Low levels of the attractive Hellmann potential, bounded by tangent power laws

In the continuum in three dimensions, H = −½∇² + V(r) in atomic units, with V(r) = −(1 + e^(−2r))/r. A level (n,ℓ) has n radial nodes and angular momentum ℓ. Bound (0,0), (0,1), (1,0), (1,1), (0,3), (2,0), (1,2), (2,1) and (1,3), with errors relative to each level's binding energy.

Bounds are rounded outwards (lower ones down, upper ones up). Errors and gaps come from the printed numbers.

Here V′ = 1/r² + (1 + 2r)e^(−2r)/r² is positive, and V″ = −2/r³ − 2(1 + 2r + 2r²)e^(−2r)/r³. If V is a convex function of h(r), each tangent c + a h lies below V and bounds every level from below, by min–max. Concavity gives upper bounds. Any contact radius t is valid. The tables round the best t, and give the tangent's a and c, the level in the potential a h, and the bound that results. Errors are measured from the middle of the node count's intervals, in the last table.

For h = −1/r, rV″ + 2V′ = −4e^(−2r) is negative, so V is concave in h. Then a = 1 + (1 + 2t)e^(−2t) and c = 2e^(−2t). The Coulomb levels give E ≤ c − 0.5a²/N², with N = n + ℓ + 1. This is best where t³V′ = t + (t + 2t²)e^(−2t) equals N².
level | N | t | a | c | level of a h | upper | error
(0,0) | 1 | 0.6 | 1.66263 | 0.6024 | −1.3822 | −0.779 | 17%
(0,1) | 2 | 4 | 1.00302 | 0.00067 | −0.12576 | −0.1250 | 2.8%
(1,0) | 2 | 4 | 1.003 | 0.0007 | −0.1258 | −0.125 | 21%
(1,1) | 3 | 9 | 1.000 | 3×10⁻⁸ | −0.05556 | −0.0555 | 2.1%
(0,3) | 4 | 16 | 1.0000000 | 3×10⁻¹⁴ | −0.031250000 | −0.03124999 | 0.00054%
(2,0) | 3 | 9 | 1.000 | 3×10⁻⁸ | −0.05556 | −0.0555 | 14%
(1,2) | 4 | 16 | 1.00000 | 3×10⁻¹⁴ | −0.0312500 | −0.031249 | 0.054%
(2,1) | 4 | 16 | 1.0000 | 3×10⁻¹⁴ | −0.031250 | −0.03124 | 1.6%
(1,3) | 5 | 25 | 1.0000000 | 4×10⁻²² | −0.020000000 | −0.01999999 | 0.00072%

For h = −1/r^(3/2), rV″ + 5V′/2 = 0.5/r² + (0.5/r² + 1/r − 4)e^(−2r) is positive, so V is convex in h. Then a = 2√t/3 + 2√t (1 + 2t)e^(−2t)/3 and c = (4t − 1)e^(−2t)/(3t) − 1/(3t). By scaling, E ≥ c + 0.5ε(2a)⁴, where ε is a node-count bound for −∇² − 1/r^(3/2).
level | ε | t | a | c | level of a h | lower | error
(0,0) | −0.29863 | 0.39 | 0.75605 | −0.6353 | −0.7806 | −1.416 | 52%
(0,1) | −0.0026538 | 3.4 | 1.240 | −0.0967 | −0.0502 | −0.147 | 14%
(1,0) | −0.011156 | 1.91 | 1.0187 | −0.1491 | −0.0961 | −0.246 | 55%
(1,1) | −0.00043492 | 6.2 | 1.660 | −0.05376 | −0.02642 | −0.0802 | 41%
(0,3) | −0.000032362 | 14.8 | 2.5647 | −0.02252 | −0.01120 | −0.0338 | 8.2%
(2,0) | −0.0014003 | 4.2 | 1.36915 | −0.07908 | −0.03937 | −0.1185 | 83%
(1,2) | −0.000055882 | 12.4 | 2.3476 | −0.02688 | −0.01358 | −0.0405 | 30%
(2,1) | −0.00011355 | 9.8 | 2.087 | −0.03401 | −0.01723 | −0.0513 | 62%
(1,3) | −0.000012278 | 20 | 2.981 | −0.01667 | −0.00776 | −0.0245 | 22%

From below, V ≥ −2/r gives E ≥ −2/N²: −2.00 for (0,0), −0.500 for (0,1), −0.500 for (1,0), −0.223 for (1,1), −0.1250 for (0,3), −0.223 for (2,0), −0.1250 for (1,2), −0.1250 for (2,1) and −0.0800 for (1,3).

A validated node count gives the true levels. They are shown with the gap between the best bounds above, the uncertified mean radius, and the local power 1 + rV″/V′ there:
level | E between | envelope gap | ⟨r⟩ | power
(0,0) | −0.9346 and −0.9345 | 68% | 0.926 | −1.37
(0,1) | −0.12861 and −0.12860 | 17% | 4.81 | −1.01
(1,0) | −0.1591 and −0.1590 | 76% | 4.75 | −1.01
(1,1) | −0.05672 and −0.05671 | 44% | 12.2 | −1.00
(0,3) | −0.03125017 and −0.03125015 | 8.2% | 18.0 | −1.00
(2,0) | −0.06484 and −0.06483 | 97% | 11.6 | −1.00
(1,2) | −0.0312659 and −0.0312658 | 30% | 21.0 | −1.00
(2,1) | −0.031753 and −0.031752 | 63% | 22.6 | −1.00
(1,3) | −0.02000014 and −0.02000013 | 22% | 31.5 | −1.00

Of the eight steps between these levels in order of energy, the envelopes prove (0,0) < (1,0), (0,1) < (2,0), (1,1) < (2,1) and (0,3) < (1,3). Concavity in −1/r itself (Baumgartner–Grosse–Martin) puts (1,0) below (0,1), (2,0) below (1,1), (1,2) below (0,3) and (2,1) below (1,2), in fact by 0.030, 0.0081, 0.000016 and 0.00049.